Ground-state bootstrap of a tetrahedron of double wells

On the whole of ℝ⁴, with ħ = 1, H = ½(p_x² + p_y² + p_z² + p_w²) + V and
  V = −0.5(x² + y² + z² + w²) + (x⁴ + y⁴ + z⁴ + w⁴) + 0.5[(x − w)² + (x − y)² + (x − z)² + (y − w)² + (y − z)² + (z − w)²].
Bound the ground energy E₀ on both sides.

Bounds, including derived ones, are rounded outwards (lower ones down, upper ones up). Widths, growth factors and percentages come from the printed numbers, and keep two significant digits.

Expanded, V = x⁴ + y⁴ + z⁴ + w⁴ + x² − xy − xz − xw + y² − yz − yw + z² − zw + w². The ground state is invariant under (x, y, z, w) → (−x, −y, −z, −w), (z, w) → (w, z), (y, z) → (z, y) and (x, y) → (y, x). The partial derivatives of V are
  V_x = 4x³ + 2x − y − z − w
  V_y = 4y³ − x + 2y − z − w
  V_z = 4z³ − x − y + 2z − w
  V_w = 4w³ − x − y − z + 2w
Stationarity, ⟨[H, O]⟩ = 0, gives
  O = xp_x: ⟨p_x²⟩ = 4⟨x⁴⟩ + 2⟨x²⟩ − ⟨xy⟩ − ⟨xz⟩ − ⟨xw⟩
So E₀ = ⟨ε⟩, with ε = 3x⁴ + 3y⁴ + 3z⁴ + 3w⁴ + 2x² − 2xy − 2xz − 2xw + 2y² − 2yz − 2yw + 2z² − 2zw + 2w².

Every state has ⟨O†O⟩ ≥ 0, and the ground state also has ⟨O†[H, O]⟩ ≥ 0, as O cannot lower its energy. For O = ∂_x + W, with a polynomial W, these are ⟨P⟩ ≥ 0 and ⟨N⟩ ≥ 0, where
  P = xV_x + W² − W_x, N = ½V_xx − 2WV_x + 0.5|∇W|², and likewise in the other variables.

From below:
  O = ∂_x + 1.7x − 0.4y − 0.4z − 0.4w: P₁ = 4x⁴ + 4.89x² − 2.36xy − 2.36xz − 2.36xw + 0.16y² + 0.32yz + 0.32yw + 0.16z² + 0.32zw + 0.16w² − 1.7
  O = ∂_y − 0.4x + 1.7y − 0.4z − 0.4w: P₂ = 4y⁴ + 0.16x² − 2.36xy + 0.32xz + 0.32xw + 4.89y² − 2.36yz − 2.36yw + 0.16z² + 0.32zw + 0.16w² − 1.7
  O = ∂_z − 0.4x − 0.4y + 1.7z − 0.4w: P₃ = 4z⁴ + 0.16x² + 0.32xy − 2.36xz + 0.32xw + 0.16y² − 2.36yz + 0.32yw + 4.89z² − 2.36zw + 0.16w² − 1.7
  O = ∂_w − 0.4x − 0.4y − 0.4z + 1.7w: P₄ = 4w⁴ + 0.16x² + 0.32xy + 0.32xz − 2.36xw + 0.16y² + 0.32yz − 2.36yw + 0.16z² − 2.36zw + 4.89w² − 1.7
  ε − 0.5P₁ − 0.5P₂ − 0.5P₃ − 0.5P₄ = x⁴ + y⁴ + z⁴ + w⁴ − 0.685x² + 0.04xy + 0.04xz + 0.04xw − 0.685y² + 0.04yz + 0.04yw − 0.685z² + 0.04zw − 0.685w² + 3.4
This is 2.88 plus a sum of squares, whose exact Gram matrix has size 11.
Hence E₀ ≥ 2.88.

From above:
  O = ∂_x + 2.9x: N₅ = −23.2x⁴ − 5.6x² + 5.8xy + 5.8xz + 5.8xw + 5.205
  O = ∂_y + 2.9y: N₆ = −23.2y⁴ + 5.8xy − 5.6y² + 5.8yz + 5.8yw + 5.205
  O = ∂_z + 2.9z: N₇ = −23.2z⁴ + 5.8xz + 5.8yz − 5.6z² + 5.8zw + 5.205
  O = ∂_w + 2.9w: N₈ = −23.2w⁴ + 5.8xw + 5.8yw + 5.8zw − 5.6w² + 5.205
  −ε − 0.17N₅ − 0.17N₆ − 0.17N₇ − 0.17N₈ = 0.944x⁴ + 0.944y⁴ + 0.944z⁴ + 0.944w⁴ − 1.048x² + 0.028xy + 0.028xz + 0.028xw − 1.048y² + 0.028yz + 0.028yw − 1.048z² + 0.028zw − 1.048w² − 3.5394
This is −4.77 plus a sum of squares, whose exact Gram matrix has size 11.
Hence E₀ ≤ 4.77.

Give weight 1 to x, y, z and w and weight 2 to each momentum. Both conditions, for all O up to a total weight, and stationarity, for products of two such O, form a semidefinite program in the moments. Its least and greatest ⟨H⟩ bound E₀, and its duals are checked exactly. The width between the bounds is relative to the zero-point energy, E₀ − min V ≈ 3.85.

constraints | free moments | lower | upper | width | seconds
⟨V⟩ with position moments only | 7 | −0.2501 | none | — | 0.03
weight 2, without ⟨O†[H, O]⟩ ≥ 0 | 7 | 2.97 | none | — | 0.05
weight 2 (19 operators) | 7 | 2.97 | 4.62 | 0.43 | 0.1
weight 3 (55 operators) | 18 | 3.5956 | 3.653 | 0.015 | 0.5
weight 4 (140 operators) | 40 | 3.599752 | 3.60034 | 1.5×10⁻⁴ | 2
weight 5 (316 operators) | 83 | 3.59977363 | 3.59977453 | 2.3×10⁻⁷ | 10

Trial states give E₀ ≤ 3.71 (Hartree product) and E₀ ≤ 3.59977376 (15 oscillator states a variable). The bootstrap's upper bound passes the first at weight 3.

With constraints left out at weight 4, each bound's distance from the opposite end of the best interval, [3.59977363, 3.59977376], grows by the factor in brackets:

restriction | lower | upper
momenta appear in no product | 3.587 (×590) | 4.35 (×1300)
no product of two momenta | 3.59960 (×8.0) | 3.60053 (×1.3)
no O above weight 2 mixes variables | 3.59905 (×33) | 3.6045 (×8.3)
⟨O†O⟩ only without momenta | 3.22 (×17000) | 3.696 (×170)
⟨O†[H, O]⟩ ≥ 0 only to weight 3, stationarity kept | 3.5956 (×190) | 3.653 (×94)

The same constraints bound other means. The further columns are uncertified.

mean of | certified at weight 4 | a loose optimum at weight 2, without ⟨O†[H, O]⟩ ≥ 0 | Hartree product state
x² | [0.25160, 0.25191] | 0.3633 | 0.23
xy | [0.04296, 0.04322] | 0.13 | 0 within 10⁻⁴
x⁴ | [0.17517, 0.17535] | 0.1320 | 0.15
p_x² | [1.07514, 1.07542] | 0.88 | 1.08

The loose optimum has ⟨x⁴⟩/⟨x²⟩² = 1.00, as if |x| took a single value, while the true ratio is in [2.760, 2.771]. O = x + y + z + w − 0.07x³ − 0.02x²y − 0.02x²z − 0.02x²w − 0.02xy² − 0.02xyz − 0.02xyw − 0.02xz² − 0.02xzw − 0.02xw² − 0.07y³ − 0.02y²z − 0.02y²w − 0.02yz² − 0.02yzw − 0.02yw² − 0.07z³ − 0.02z²w − 0.02zw² − 0.07w³ has zero mean, ⟨O[H, O]⟩ ≤ 1.7229 and ⟨O²⟩ ≥ 1.3181, so E₁ − E₀ ≤ 1.308 (diagonalization gives 1.303). A Gaussian with variances 0.23, 0.23, 0.23 and 0.23 gives E₀ ≤ 3.729, above the best upper bound by 3.4% of the zero-point energy.